Temple's inequality by Wick ordering in two dimensions

(a) A particle in two dimensions has H = −∇² + V with V = x²y²/5 + y⁴/10 + 4x² (ħ²/2m = 1). E₀ is its lowest energy. Enclose E₀ from the mean and variance of H in a Gaussian.
(b) As in (a), with V = x²y²/2 + y⁴/10 + 4x².

Bounds are rounded outwards (lower ones down, upper ones up), and energy variances are rounded up. Gaps and percentages come from the rounded numbers as printed.

(a) The ground state is unchanged by every reversal of coordinates that keeps V; let E₁ be the next such level. With V₀ = 4x² + 4y²/9,
  V − V₀ = (1/10)(y² − 20/9)² + x²y²/5 − 40/81
V₀'s first such excited state is the one that grows as y² times its Gaussian, at 2 + 2/3 + 4/3 + 4/3 = 16/3, so E₁ ≥ 16/3 − 40/81 > 24/5 = ρ. If E₁ ≥ ρ, then (H − E₀)(H − ρ) ≥ 0, so a state of mean energy η < ρ and variance σ² gives Temple's bounds η − σ²/(ρ − η) ≤ E₀ ≤ η.

If a Gaussian φ² gives x the variance α, the Wick powers :x²: = x² − α, :x³: = x³ − 3αx and :x⁴: = x⁴ − 6αx² + 3α² are orthogonal, with ⟨(:xⁿ:)²⟩ = n!αⁿ. Mixed powers are their products. In them, the constant term of Hφ/φ is η and the rest gives σ².

Take φ = e^(−x² − y²/2), with variances (1/4, 1/2). Then
  Hφ/φ = x²y²/5 + y⁴/10 − y² + 3
    = (1/5):x²y²: + (1/10):y⁴: + (1/10):x²: − (13/20):y²: + 13/5
  σ² = (1/5)²(1/16) + (1/10)²(3/2) + (1/10)²(1/8) + (13/20)²(1/2) ≤ 0.23
with 92% of that from :y²:. So η = 13/5 and E₀ ≥ 13/5 − 0.23/(24/5 − 13/5) = 549/220 > 2.4954.

Take φ = e^(−x² − 3y²/8), with variances (1/4, 2/3). Then
  Hφ/φ = x²y²/5 + y⁴/10 − 9y²/16 + 11/4
    = (1/5):x²y²: + (1/10):y⁴: + (2/15):x²: − (9/80):y²: + 61/24
  σ² = (1/5)²(1/9) + (1/10)²(128/27) + (2/15)²(1/8) + (9/80)²(8/9) ≤ 0.0654
with 72% of that from :y⁴:. So η = 61/24 and E₀ ≥ 61/24 − 0.0654/(24/5 − 61/24) > 2.5127.

So 2.5127 ≤ E₀ ≤ 2.5417, a gap of 1.1% of the zero-point energy. Numerically (uncertified) E₀ ≈ 2.52960. On the same scale the lower bounds 2.4954 and 2.5127 miss it by 1.4% and 0.67%, and the upper bounds 2.6000 and 2.5417 by 2.8% and 0.48%.

(b) With V₀ = 4x² + 4y²/9,
  V − V₀ = (1/10)(y² − 20/9)² + x²y²/2 − 40/81
V₀'s first such excited state is the one that grows as y² times its Gaussian, at 2 + 2/3 + 4/3 + 4/3 = 16/3, so E₁ ≥ 16/3 − 40/81 > 24/5 = ρ.

Take φ = e^(−x² − y²/2), with variances (1/4, 1/2). Then
  Hφ/φ = x²y²/2 + y⁴/10 − y² + 3
    = (1/2):x²y²: + (1/10):y⁴: + (1/4):x²: − (23/40):y²: + 211/80
  σ² = (1/2)²(1/16) + (1/10)²(3/2) + (1/4)²(1/8) + (23/40)²(1/2) ≤ 0.204
with 81% of that from :y²:. So η = 211/80 and E₀ ≥ 211/80 − 0.204/(24/5 − 211/80) > 2.543.

Take φ = e^(−25x²/24 − 3y²/8), with variances (6/25, 2/3). Then
  Hφ/φ = x²y²/2 + y⁴/10 − 49x²/144 − 9y²/16 + 17/6
    = (1/2):x²y²: + (1/10):y⁴: − (1/144):x²: − (17/400):y²: + 259/100
  σ² = (1/2)²(64/625) + (1/10)²(128/27) + (1/144)²(72/625) + (17/400)²(8/9) ≤ 0.0747
with 63% of that from :y⁴:. So η = 259/100 and E₀ ≥ 259/100 − 0.0747/(24/5 − 259/100) = 14123/5525 > 2.556.

So 2.556 ≤ E₀ ≤ 2.590, a gap of 1.3% of the zero-point energy. Numerically (uncertified) E₀ ≈ 2.5808. On the same scale the lower bounds 2.543 and 2.556 miss it by 1.5% and 0.96%, and the upper bounds 2.638 and 2.590 by 2.2% and 0.36%.